Branching on symmetry in a 2-RDM bound: 8 electrons in 7 orbitals of triplet methylketene with its C3–O bond stretched to 1.45 Å

Triplet methylketene (C₃H₄O, SMILES CC=C=O, with its heavy atoms numbered from the left), with its C3–O bond stretched from 1.21 to 1.45 Å. Its heavy atoms lie in the xy plane. Bond lengths in Å: C2–C3 1.40. We keep 8 electrons in 7 localized ROHF/cc-pVDZ orbitals of the triplet, and freeze the other 22. Filled in the mean field: 1 = s(O), 2 = πz(C3–O), 3 = p(O). Half filled: 4 = pz(C2) − pz(O), 5 = π*(C3–O). Empty: 6 = σ*(C3–O), 7 = πz*(C2–C3–O).

H = Σ h_pq E_pq + ½ Σ (pq|rs)(E_pq E_rs − δ_qr E_ps), where E_pq = a_p†a_q + b_p†b_q, and a and b annihilate up and down electrons. Our bounds are for this finite model, defined by these rounded integrals, with h_pq = h_qp, (pq|rs) = (qp|rs) = (rs|pq) and all others zero. Repulsion integrals under 15 were replaced by their mean field. All energies are in millihartree.
h11 = −4752, h22 = −3767, h33 = −4111, h44 = −2477, h55 = −2850, h66 = −3437, h77 = −2617, h13 = −8, h15 = −60, h16 = 82, h24 = 649, h27 = −330, h35 = 380, h36 = −162, h47 = 631, h56 = −290
(11|11) = 849, (11|22) = 574, (11|33) = 684, (11|44) = 300, (11|55) = 336, (11|66) = 550, (11|77) = 340, (22|22) = 529, (22|33) = 538, (22|44) = 328, (22|55) = 379, (22|66) = 530, (22|77) = 398, (33|33) = 679, (33|44) = 304, (33|55) = 374, (33|66) = 565, (33|77) = 361, (44|44) = 416, (44|55) = 329, (44|66) = 344, (44|77) = 390, (55|55) = 562, (55|66) = 472, (55|77) = 449, (66|66) = 675, (66|77) = 464, (77|77) = 483
(12|12) = 82, (13|13) = 115, (14|14) = 27, (15|15) = 27, (16|16) = 52, (17|17) = 25, (23|23) = 24, (24|24) = 93, (26|26) = 26, (27|27) = 88, (35|35) = 61, (36|36) = 34, (47|47) = 100, (56|56) = 38, (57|57) = 30, (67|67) = 29
(11|15) = 56, (11|16) = 45, (11|24) = −181, (11|27) = 129, (11|35) = −130, (11|36) = 49, (11|47) = −123, (11|56) = 64, (22|16) = −30, (22|24) = −107, (22|27) = 49, (22|35) = −54, (22|36) = 17, (22|47) = −100, (22|56) = 35, (33|15) = 16, (33|16) = −24, (33|24) = −138, (33|27) = 81, (33|35) = −106, (33|36) = 35, (33|47) = −108, (33|56) = 50, (44|16) = −19, (44|24) = 34, (44|47) = 49, (55|15) = −28, (55|16) = −36, (55|24) = 15, (55|27) = −68, (55|35) = 57, (55|47) = −66, (66|16) = −58, (66|24) = −75, (66|35) = −25, (66|47) = −110, (66|56) = 27, (77|15) = −15, (77|16) = −36, (77|24) = 26, (77|27) = −55, (77|35) = 30, (77|47) = −31
(12|14) = −47, (12|17) = 43, (12|26) = −16, (13|15) = −38, (13|16) = 17, (13|36) = −19, (14|17) = −25, (15|16) = 16, (15|27) = 18, (15|35) = −16, (24|27) = −65, (24|35) = 54, (24|36) = −20, (24|47) = 55, (24|56) = −32, (27|35) = −55, (27|36) = 19, (27|56) = 24, (35|56) = −26

We want a narrow window on the energy E of the lowest triplet. Does symmetry help more than further positivity conditions? The variational 2-RDM (two-electron reduced density matrix) lower bound, or bootstrap, is a semidefinite program. Its unknowns are the one- and two-body moments (expectation values), and it minimizes ⟨H⟩ under conditions that the true state meets. The moments that it finds, the minimizer, need not be those of any state. They can be taken real, and averaged over spin rotations and the changes of orbitals' signs that leave H unchanged. For an open shell, averaging over rotations makes the program smaller but the bound weaker. We start with the sum rules ⟨N⟩ = 8, ⟨E_pq N⟩ = 8⟨E_pq⟩ and ⟨S²⟩ = 2, and with ⟨O†O⟩ ≥ 0 for every O that removes two electrons (the P condition), adds two (Q) or moves one (G). Our plan from the start is to branch on a symmetry. In the first step we compare that with some cheap conditions, and then we set a target for the gap. At each later step we try further conditions, going on to larger ones, up to a limit, if none gains much. We shortlist them by their results, and from that list keep the cheapest that meets the target, or else the cheapest that gains at least nine tenths as much as the best.

For orbital 1, say, α1 = a1†a1, β1 = b1†b1, α1′ = 1 − α1, n1 = E11, m1 = 2 − n1, q1 = n1 − 1, S1 is its spin, and z1, s1 and d1 project on zero, single and double occupation. A configuration lists the number of electrons in each orbital. The upper bound comes from a trial state, here the lowest triplet eigenvector, at −17679.353. Its main configurations, with their weights rounded down, are 2221100 86.6%, 2121101 3.3%, 2122100 3.2%, 2112200 1.5%, 2021102 1.0%, 2111201 1.0%. Numbers are computed in floating point unless they are called proved. Proved bounds are rounded outwards. Unproved energies and gains can be off by 1 in their last digit, as we round them so that they add up. Working uses the printed numbers, an expectation value given without working uses the unrounded moments, and a 0 may be a small number rounded.

Step 1. P, Q and G give −17694.563, which leaves a gap of 15.210. We show a few of the moments, rounded, in units of 10⁻³. We mostly pick ones that differ a lot from the trial state's, or that a test below depends on.
moment | meaning | trial state | minimizer
m3 | holes in p(O) | 40 | 90
q4 | excess electrons in orbital 4 | 57 | 103
q5 | excess electrons in π*(C3–O) | 25 | −3
s4 | orbital 4 singly occupied | 939 | 891
m2n7 | holes in πz(C3–O) times electrons in πz*(C2–C3–O) | 109 | 136
E42 | an electron from πz(C3–O) to orbital 4 | 164 | 159
E74² | a pair from orbital 4 to πz*(C2–C3–O) | −12 | −74
Against the trial state, the minimizer changes the terms of H that move no electrons by +31.35. Among the others, it saves most on moving an electron from πz(C3–O) to orbital 4 (−10.82), then a pair from orbital 4 to πz*(C2–C3–O) (−6.24), then an electron from p(O) to π*(C3–O) (−5.03).

To find the numbered tests, we scan thousands of simple inequalities at the minimizer, and pick a few that it breaks, favouring short ones with a large estimated gain.

(1) X = q4 + n7 − m2, the electrons in πz(C3–O), orbital 4 and πz*(C2–C3–O) less 3, takes integer values, so X² ≥ X.
⟨X⟩ = ⟨q4 + n7 − m2⟩ = 103 + 109 − 147 = 65
⟨X²⟩ = ⟨1 + m2 + n7 + 2 z2 − s4 + 2 d7 − 2 m2q4 − 2 m2n7 + 2 q4n7⟩ = 1000 + 147 + 109 + 2(24) − 891 + 2(34) − 2(79) − 2(136) + 2(−13) = 25
⟨½X(X − 1)⟩ = ½(25) − ½(65) = −20, which is impossible. The trial state gives 1.1.

Erdahl's T1 condition is ⟨O†O + OO†⟩ ≥ 0 for any sum O of products of three annihilators. The three-body terms cancel. T2 is like T1, but for products of a creator followed by two annihilators. Braces limit O to some orbitals. Doublet or quartet limits O to that spin. We can ask that a few orbitals have a positive reduced density matrix, with only the electron numbers and spins that the other orbitals can complete. Its higher moments are new unknowns, shared with any other condition on those orbitals.
A condition's cost is its number of Lagrange multipliers: one for an equation or inequality, and r(r + 1)/2 for each spin block with r rows, which makes 3724 for P, Q and G. Its least eigenvalue is that of its matrix at the current minimizer, in the moments' units, with a row for each distinct product of operators. Its gain is the rise in the bound when we add it and solve again. A density matrix has a row for each allowed state. Higher moments are chosen to make the least eigenvalue as large as possible, even where kept conditions share them.
To search for good orbitals for a type of condition, we estimate the gains of many choices, solve with up to three of the most promising, and list the best. Other candidates may just take the orbitals of a numbered test. In all we solve with 11 conditions, and list 5.
condition | cost | least eigenvalue | gain
(1) alone | 1 | – | 0.701
T2 on {5,7} | 39 | −5.9 | 0.055
quartet T2 on {2,4,7} | 45 | −12 | 0.484
density matrix of {2,4,7} | 104 | −0.84 | 3.536
T1 on {2,4,5,7} | 220 | −19 | 3.573

Now consider symmetry. Every term of H changes the number of electrons in {2,4,7} by an even amount, so an eigenstate can be taken to have a definite parity there, which is that of the number of singly occupied orbitals.
{2,4,7} is odd in the trial state, which requires four inequalities. The minimizer does worst on −1 + s2 + s4 + s7 ≥ 0, with ⟨−1 + s2 + s4 + s7⟩ = −1000 + 100 + 891 + 41 = 32, which passes this test.

We can add the density matrix of such a set with both parities, or branch: solve once with only its even states and once with only its odd ones, and take the lower of the two bounds.
orbitals | both parities | even | odd | gain
{2,4,7} | −17691.027 | −17629.526 | −17689.873 | 4.690
As planned, we branch on {2,4,7}, which gains more than the best of the conditions above, though we put a low cap on their cost. The density matrix with both parities already gives 3.536 of that gain. Adding all of T1 instead would gain 8.941 at a cost of 6958. The even branch is already above the trial state, so only the odd one needs more work, and its gap is 10.520. We set a target of 1. From now on, a density matrix keeps only the states that can occur in that branch.

Step 2. The unit is now 10⁻⁴.
moment | meaning | trial state | minimizer
m3n6 | holes in p(O) times electrons in σ*(C3–O) | 73 | 318
S3·S5 | spin correlation of p(O) and π*(C3–O) | −19 | −145
S5·S7 | spin correlation of π*(C3–O) and πz*(C2–C3–O) | 62 | 176
E53 | an electron from p(O) to π*(C3–O) | 382 | 294
E42E65 | electrons from πz(C3–O) to orbital 4 and from π*(C3–O) to σ*(C3–O) | 582 | 1167

The negative eigenvalues of the whole T1 matrix, over spin orbitals, add up to −2328 in those units, with most weight on products of the orbitals 236 (15%), 356 (13%), 457 (11%) and 557 (8%). Those of T2 add up to −7088, led by 7†36 (4%), 6†56 (4%), 2†55 (3%) and 2†45 (3%).

(2) Let T = S3 + S5 + S6, the spin of p(O), π*(C3–O) and σ*(C3–O), and R = S − T. They must couple to spin 1, so T·S = ½(S² + T² − R²) is 0 if T² = 0, and otherwise has these ranges: T² = ¾, −½ to 1; T² = 2, −1 to 2; T² = 15/4, −3/2 to 5/2. So 4 T² − 3 T·S ≥ 0.
⟨T²⟩ = ⟨¾ s3 + ¾ s5 + ¾ s6 + 2 S3·S5 + 2 S3·S6 + 2 S5·S6⟩ = ¾(320) + ¾(9616) + ¾(147) + 2(−145) + 2(−22) + 2(−59) ≈ 7110
⟨T·R⟩ = ⟨S1·S3 + S2·S3 + S3·S4 + S3·S7 + S1·S5 + S2·S5 + S4·S5 + S5·S7 + S1·S6 + S2·S6 + S4·S6 + S6·S7⟩ = 0 + 65 + 46 + (−17) + (−5) + 137 + 2233 + 176 + 0 + 32 + 25 + 0 = 2692
With T·S = T² + T·R, ⟨4 T² − 3 T·S⟩ = ⟨T² − 3 T·R⟩ = 7110 − 3(2692) = −966, which is impossible. The trial state gives 9.1.

(3) X = α5 + α6 − α3′ takes integer values, so X(X − 1) ≥ 0.
⟨½X(X − 1)⟩ = ⟨α3′ − α3′α5 − α3′α6 + α5α6⟩ = 214 − 199 − 87 + 19 = −53, which is impossible. The trial state gives 3.7.

T2′ extends T2 by letting each of its two squares add its own single annihilators, on any of the same orbitals, to O. Three sets in braces give the orbitals for each of O's three factors.
We solve with 16 conditions, and list 9.
condition | cost | least eigenvalue | gain
(2) alone | 1 | – | 1.853
(3) alone | 1 | – | 0.993
(2) for every choice of orbitals | 35 | – | 1.883
T2 on {1,5} | 39 | −3.3 | 0.058
T2′ on {3,5,6}†{6}{3,5} | 192 | −47 | 0.661
T1 on {3,5,6,7} | 220 | −61 | 1.743
T1 on {2,4,5,7} | 220 | −144 | 0.946
doublet T2 on {2,4,7}†{3,5}{5,6} | 231 | −116 | 1.938
quartet T1 | 630 | −53 | 1.628
We keep (2) alone, and the gap falls to 8.667.

Step 3.
moment | meaning | trial state | minimizer
d7 | πz*(C2–C3–O) doubly occupied | 128 | 177
S2·S5 | spin correlation of πz(C3–O) and π*(C3–O) | 164 | −18
S5·S7 | spin correlation of π*(C3–O) and πz*(C2–C3–O) | 62 | 186
E42 | an electron from πz(C3–O) to orbital 4 | 1637 | 1639
E42E65 | electrons from πz(C3–O) to orbital 4 and from π*(C3–O) to σ*(C3–O) | 582 | 978

The negative eigenvalues of T1 add up to −1591, led by 236 (16%), 457 (13%), 557 (8%) and 257 (8%). Those of T2 add up to −4912, led by 7†26 (4%), 7†57 (4%), 7†36 (4%) and 2†45 (3%).

(4) The spin of π*(C3–O) can couple to πz*(C2–C3–O) only while that holds one electron, and S5·S7 is −¾ in a singlet and ¼ in a triplet. So S5·S7 ≤ ¼ s7.
⟨¼ s7 − S5·S7⟩ = ¼(562) − 186 = −45.5, which is impossible. The trial state gives 75. Mixing in 45.5/120.5 ≈ 38% of the trial state would repair it, so alone it can close at most that much of the gap.

A triangle inequality says that the probabilities of an occupation pattern on three spin orbitals and of its opposite have a nonnegative sum.
We solve with 23 conditions, and list 12. From a long list like this one we also drop some at random, but never the best of all.
condition | cost | least eigenvalue | gain
(4) alone | 1 | – | 0.122
T2 on {1,5} | 39 | −4.3 | 0.103
(4) for every choice of orbitals | 42 | – | 0.157
quartet T2 on {3,5,6} | 45 | −21 | 0.142
density matrix of {3,5,6} | 104 | −4.2 | 0.681
T2′ on {2}†{3,5}{5,6} | 126 | −43 | 0.191
doublet T2 on {2,4,7}†{3,5}{5,6} | 231 | −94 | 1.351
quartet T1 | 630 | −29 | 0.400
all triangle inequalities | 728 | −4.3 | 0.110
T1 on {2,3,5,6,7} | 875 | −69 | 1.286
density matrices of {2,3,5,6} and {3,5,6,7} | 1726 | −1.9 | 2.145
quartet T2 on {1,3,5,6}†{1,3,5,6,7}{2,3,5,6,7} | 1830 | −22 | 0.528
We keep the density matrices of {2,3,5,6} and {3,5,6,7}, and the gap falls to 6.522.

Step 4. The unit is now 10⁻⁵.
moment | meaning | trial state | minimizer
z1 | s(O) empty | 54 | 148
S2·S5 | spin correlation of πz(C3–O) and π*(C3–O) | 1640 | 609
S5·S7 | spin correlation of π*(C3–O) and πz*(C2–C3–O) | 618 | 1326
E42 | an electron from πz(C3–O) to orbital 4 | 16372 | 15852
E62E21 | electrons from πz(C3–O) to σ*(C3–O) and from s(O) to πz(C3–O) | 325 | 1596
Against the trial state, the minimizer changes the terms of H that move no electrons by +8.99. Among the others, it saves most on moving an electron from πz(C3–O) to orbital 4 (−3.25), then two electrons from πz(C3–O) and π*(C3–O) to orbital 4 and σ*(C3–O) (−2.15), then a pair from πz(C3–O) to πz*(C2–C3–O) (−1.85).

The negative eigenvalues of T1 add up to −7380, led by 257 (13%), 457 (11%), 236 (11%) and 557 (7%). Those of T2 add up to −24832, led by 7†57 (5%), 2†55 (3%), 7†26 (3%) and 2†45 (2%).

(5) This tests the amplitude for moving an electron from s(O) to σ*(C3–O) with the T2 operators u = b1†a1b2, v = b1†a1b7, w = b5†a1b7 and x = b1†a2b6, writing (u,v) for ⟨u†v + vu†⟩.
(u,u) = ⟨α1β1′β2 + α1′β1β2′⟩ = ⟨β1′ − α1′β1′ + α1′β2′ − β1′β2′⟩ = 151 − 148 + 66 − 80 = −11, which is already impossible
(v,v) = ⟨α1β1′β7 + α1′β1β7′⟩ = ⟨α1′ − α1′β1′ − α1′β7 + β1′β7⟩ = 151 − 148 − 91 + 97 = 9
(w,w) = ⟨α1β5′β7 + α1′β5β7′⟩ = ⟨β7 + α1′β5 − α1′β7 − β5β7⟩ = 4413 + 24 − 91 − 2804 = 1542
(x,x) = ⟨β1′α2β6 + β1α2′β6′⟩ = ⟨α2′ − β1′α2′ + β1′β6 − α2′β6⟩ = 7245 − 66 + 145 − 694 = 6630
(u,v) = ⟨−b7†b2α1′ + b7†b2β1′⟩ = −28 + 18 = −10
(u,w) = ⟨b1†b7†b5b2⟩ = −131
(u,x) = ⟨a2†b6†b2a1⟩ = 374
(v,w) = ⟨b5†b1α1′ − b5†b1β7⟩ = 1 − 108 = −107
(v,x) = ⟨a1†b7†b6a2⟩ = 12
(w,x) = 0
For O = 17u + 7v + 2w − x, (O,O) = 289(−11) + 49(9) + 4(1542) + 6630 + 238(−10) + 68(−131) − 34(374) + 28(−107) − 14(12) − 4(0) = −17108, which is impossible. The trial state gives 9985.

(6) X = β1′ + α5 − α1′ takes integer values, so X(X − 1) ≥ 0.
⟨½X(X − 1)⟩ = ⟨α1′ − α1′β1′ − α1′α5 + β1′α5⟩ = 151 − 148 − 77 + 24 = −50, which is impossible. The trial state gives 15.8. So alone it can close at most 50/65.8 ≈ 76% of the gap.

We solve with 28 conditions, and list 12.
condition | cost | least eigenvalue | gain
(6) alone | 1 | – | 0.095
T2 on {1,5}†{1,6}{2,7} | 172 | −75 | 0.212
doublet T2 on {2,4,7}†{3,5}{5,6} | 231 | −502 | 0.671
density matrix of {2,4,5,7} | 240 | −62 | 1.746
density matrices of {1,2,6}, {1,3,5}, {1,4,5} and {1,5,6} | 416 | −5.3 | 0.504
quartet T2 on {1,2,3,5,6} | 1275 | −64 | 0.277
T2′ on {1,3,5}†{1,5}{2,4,7} | 1347 | −105 | 0.352
T1 on {2,3,4,5,6,7} | 2695 | −716 | 0.859
T1 on {5,6,7}{2,3,4,6,7}{1,2,3,4,5,7} | 4412 | −643 | 0.922
all of T1 | 6958 | −732 | 1.399
T2′ on {1,2,4,5,7}†{1,5}{1,2,3,4,5,6,7} | 10585 | −796 | 1.347
T2′ on {1,2,4,5,6,7}†{1,2,4,5,7}{2,4,5,6,7} | 27531 | −930 | 1.954
We keep T2′ on {1,2,4,5,6,7}†{1,2,4,5,7}{2,4,5,6,7}, and the gap falls to 4.568.

Step 5. The unit is now 10⁻⁴.
moment | meaning | trial state | minimizer
n6 | electrons in σ*(C3–O) | 166 | 257
m2n6 | holes in πz(C3–O) times electrons in σ*(C3–O) | 91 | 212
S5·S7 | spin correlation of π*(C3–O) and πz*(C2–C3–O) | 62 | 116
E42 | an electron from πz(C3–O) to orbital 4 | 1637 | 1635
E42E65 | electrons from πz(C3–O) to orbital 4 and from π*(C3–O) to σ*(C3–O) | 582 | 829

The negative eigenvalues of T1 add up to −264, led by 257 (23%), 236 (12%), 557 (10%) and 226 (6%). Those of T2 add up to −826, led by 2†55 (6%), 7†57 (5%), 5†27 (5%) and 4†36 (4%).

We solve with 7 conditions, and list 6.
condition | cost | least eigenvalue | gain
density matrix of {2,4,5,7} | 240 | −1.4 | 0.731
density matrix of {1,3,5,6} | 450 | −0.44 | 0.306
all triangle inequalities | 728 | 0.46 | 0.000
all of T1 | 6958 | −39 | 0.586
doublet T2 on {2,4,6,7}†{2,4,5,6,7}{1,2,3,4,5,6} | 15576 | −34 | 0.559
T2 on {1,2,4,5,6,7}†{1,2,5,6}{1,2,3,4,5,6,7} | 34806 | −34 | 0.727
We keep the density matrix of {2,4,5,7}, and the gap falls to 3.837.

Step 6.
moment | meaning | trial state | minimizer
n6 | electrons in σ*(C3–O) | 166 | 240
m2n6 | holes in πz(C3–O) times electrons in σ*(C3–O) | 91 | 203
S3·S5 | spin correlation of p(O) and π*(C3–O) | −19 | −44
E53 | an electron from p(O) to π*(C3–O) | 382 | 207
E42E65 | electrons from πz(C3–O) to orbital 4 and from π*(C3–O) to σ*(C3–O) | 582 | 777

The negative eigenvalues of T1 add up to −246, led by 236 (15%), 557 (14%), 257 (10%) and 226 (7%). Those of T2 add up to −880, led by 2†55 (6%), 4†36 (4%), 4†26 (4%) and 4†27 (3%).

condition | cost | least eigenvalue | gain
quartet T1 | 630 | −0.79 | 0.000
all of T1 | 6958 | −34 | 0.484
doublet T2 on {2,3,4,5,6,7}†{1,2,3,4,6}{1,3,5,6,7} | 30381 | −40 | 0.650
T2 on {1,2,4,5,6,7}†{1,2,5,6}{1,2,3,4,5,6,7} | 34806 | −36 | 0.644
We keep doublet T2 on {2,3,4,5,6,7}†{1,2,3,4,6}{1,3,5,6,7}, and the gap falls to 3.187.

We stop here, at our limit of six steps.

The bound falls short of the target. Without branching, the same additions and the density matrix of {2,4,7} with both parities would leave 3.563. For comparison, the odd branch would leave 5.501 with all of T1 at a cost of 6958, or 1.516 with all of T2′ at a cost of 74781.

For the member of the multiplet with Sz = S, which S₊ annihilates, instead of the average over rotations, P, Q and G alone would cost 10675 and leave an energy gap of 3.075.

For the conditions that we kept, the Lagrange multipliers write H as a constant plus terms with nonnegative expectation values (a sum-of-squares certificate, too long to print). Rounding them and the trial state, checking in exact arithmetic and rounding the result outwards proves that the even branch is at least −17629.527, and that −17682.541 ≤ E ≤ −17679.352.
Evaluating the certificate in the trial state shows where the remaining gap is, rounded so as to add up: 0.096 in P, 0.496 in Q, 0.790 in G, 0.001 in the density matrix of {2,4,7}, 0.020 in (2), 0.313 in the density matrices of {2,3,5,6} and {3,5,6,7}, 0.298 in T2′ on {1,2,4,5,6,7}†{1,2,4,5,7}{2,4,5,6,7}, 0.238 in the density matrix of {2,4,5,7} and 0.935 in doublet T2 on {2,3,4,5,6,7}†{1,2,3,4,6}{1,3,5,6,7}.